The best order of 6 unequal ions in a linear harmonic trap

6 classical particles move on the x axis: 3 of kind A (charge q = 1, trap energy x²), 2 of kind B (charge q = 1, trap energy 1.5x²) and 1 of kind C (charge q = 2, trap energy 2x²). A pair at distance r adds qq′/r. Find the order in the ground state, and enclose its energy E₀.

Bounds, including the cost of other orders, are rounded outwards (lower ones down, upper ones up), and the closest rival's energy down and its slack up. Percentages come from the printed bounds.

Clusters first. Write each trap energy as kx²/2. The k total 16, so Lagrange's identity bounds the trap energy below by Σ_pairs kk′r²/32, and each pair can be minimized alone.
pair | number | energy | best r | minimum
AA | 3 | (1/8)r² + 1/r | 1.587 | 0.9449
AB | 6 | (3/16)r² + 1/r | 1.387 | 1.0817
AC | 3 | (1/4)r² + 2/r | 1.587 | 1.8899
BB | 1 | (9/32)r² + 1/r | 1.211 | 1.2382
BC | 2 | (3/8)r² + 2/r | 1.387 | 2.1634
So E₀ ≥ 20.55. The sum of a triple's three such pair energies has the minimum (certified as below) AAA 3.163 (×1), ABA 3.330 (×6), ACA 5.151 (×3), ABB 3.715 (×3), ABC 5.508 (×6), BBC 6.102 (×1). Each pair lies in 4 triples, and dividing the total by 4 gives E₀ ≥ 22.22. The 15 clusters of 4, divided by 6, give 23.74. The 6 clusters of 5, divided by 4, give 25.03.

In a fixed order each pair energy is convex in x′ − x, so it lies above its tangent at trial positions, a constant force qq′/r². The particles then decouple. With G the net force on one from the others, minimizing kx²/2 − Gx gives E ≥ E_trial − Σ (kx − G)²/(2k) for that whole order. Take AABBCA at −1.73, −1.05, −0.46, 0.09, 0.82, 1.7. For each later particle, a row gives the distance, the pair energy and the force on that particle.
A₁ | 0.68, 1.47059, 2.1626298 | 1.27, 0.7874, 0.6200012 | 1.82, 0.54945, 0.3018959 | 2.55, 0.78431, 0.307574 | 3.43, 0.29155, 0.0849986
A₂ | 0.59, 1.69492, 2.8727377 | 1.14, 0.87719, 0.7694675 | 1.87, 1.06952, 0.5719351 | 2.75, 0.36364, 0.1322314
B₃ | 0.55, 1.81818, 3.3057851 | 1.28, 1.5625, 1.2207031 | 2.16, 0.46296, 0.2143347
B₄ | 0.73, 2.73973, 3.7530494 | 1.61, 0.62112, 0.3857876
C₅ | 0.88, 2.27273, 2.5826446
particle | G | kx | slack
A₁ | −3.4770995 | −3.46 | 7.31×10⁻⁵
A₂ | −2.1837419 | −2.1 | 0.00175
B₃ | −1.248084 | −1.38 | 0.00290
B₄ | 0.2383115 | 0.27 | 0.000167
C₅ | 3.270617 | 3.28 | 1.10×10⁻⁵
A₆ | 3.3999969 | 3.4 | 2.40×10⁻¹²
The rows' pair energies sum to 3.8833 + 4.00527 + 3.84364 + 3.36085 + 2.27273, and the trap adds 8.65975. The minimum for AABBCA is therefore in [26.0206, 26.0256].

trial for AABBCA | lower | upper | gap/E₀
equal spacing 0.7 from −1.85, matched to the equilibrium | 23.6 | 26.6 | 12%
equilibrium rounded to 0.1 | 25.45 | 26.09 | 2.5%
equilibrium rounded to 0.01 | 26.0206 | 26.0256 | 0.019%
equilibrium rounded to 0.001 | 26.025105 | 26.025120 | 5.8×10⁻⁵%
Measured from the final upper bound, the cluster bounds leave 21%, 15%, 8.8% and 3.8%.

The closest rival, AACBBA, taken at −1.78, −1.1, −0.34, 0.36, 0.93, 1.64, has the unbalanced forces −0.007, 0.055, −0.045, 0.001, −0.077, 0.043, so it can't go below its energy less its slack, 26.339 − 0.003 = 26.336. Certifying all 30 orders (up to reflection) at their equilibria, in interval arithmetic, took 0.05 s. The table has the lowest 14 and the highest two.
rank | order | spacings | E, at least
1 | AABBCA | 0.68, 0.60, 0.55, 0.73, 0.88 | 26.025117
2 | AACBBA | 0.68, 0.76, 0.70, 0.57, 0.72 | 26.339
3 | AABCBA | 0.68, 0.60, 0.70, 0.72, 0.72 | 26.361
4 | AABBAC | 0.68, 0.59, 0.54, 0.56, 0.77 | 26.377
5 | AAABBC | 0.67, 0.58, 0.55, 0.54, 0.80 | 26.415
6 | ABABCA | 0.71, 0.55, 0.54, 0.73, 0.88 | 26.440
7 | ABBACA | 0.71, 0.56, 0.54, 0.72, 0.87 | 26.513
8 | AABABC | 0.67, 0.59, 0.53, 0.54, 0.79 | 26.553
9 | ABACBA | 0.71, 0.55, 0.70, 0.71, 0.72 | 26.789
10 | ABABAC | 0.70, 0.54, 0.53, 0.55, 0.77 | 26.797
11 | ABBAAC | 0.71, 0.55, 0.53, 0.55, 0.76 | 26.879
12 | ABAABC | 0.70, 0.54, 0.53, 0.53, 0.79 | 26.984
13 | AAABCB | 0.67, 0.58, 0.55, 0.71, 0.77 | 27.12
14 | AACBAB | 0.68, 0.75, 0.70, 0.57, 0.59 | 27.13
29 | BAACAB | 0.57, 0.55, 0.69, 0.71, 0.58 | 28.44
30 | BAAACB | 0.57, 0.54, 0.53, 0.69, 0.75 | 28.55
The first equilibrium's energy is at most 26.025118. So 26.025117 ≤ E₀ ≤ 26.025118, and the ground state is AABBCA. Any inequivalent order costs at least 0.31 more, about 1.2% of E₀.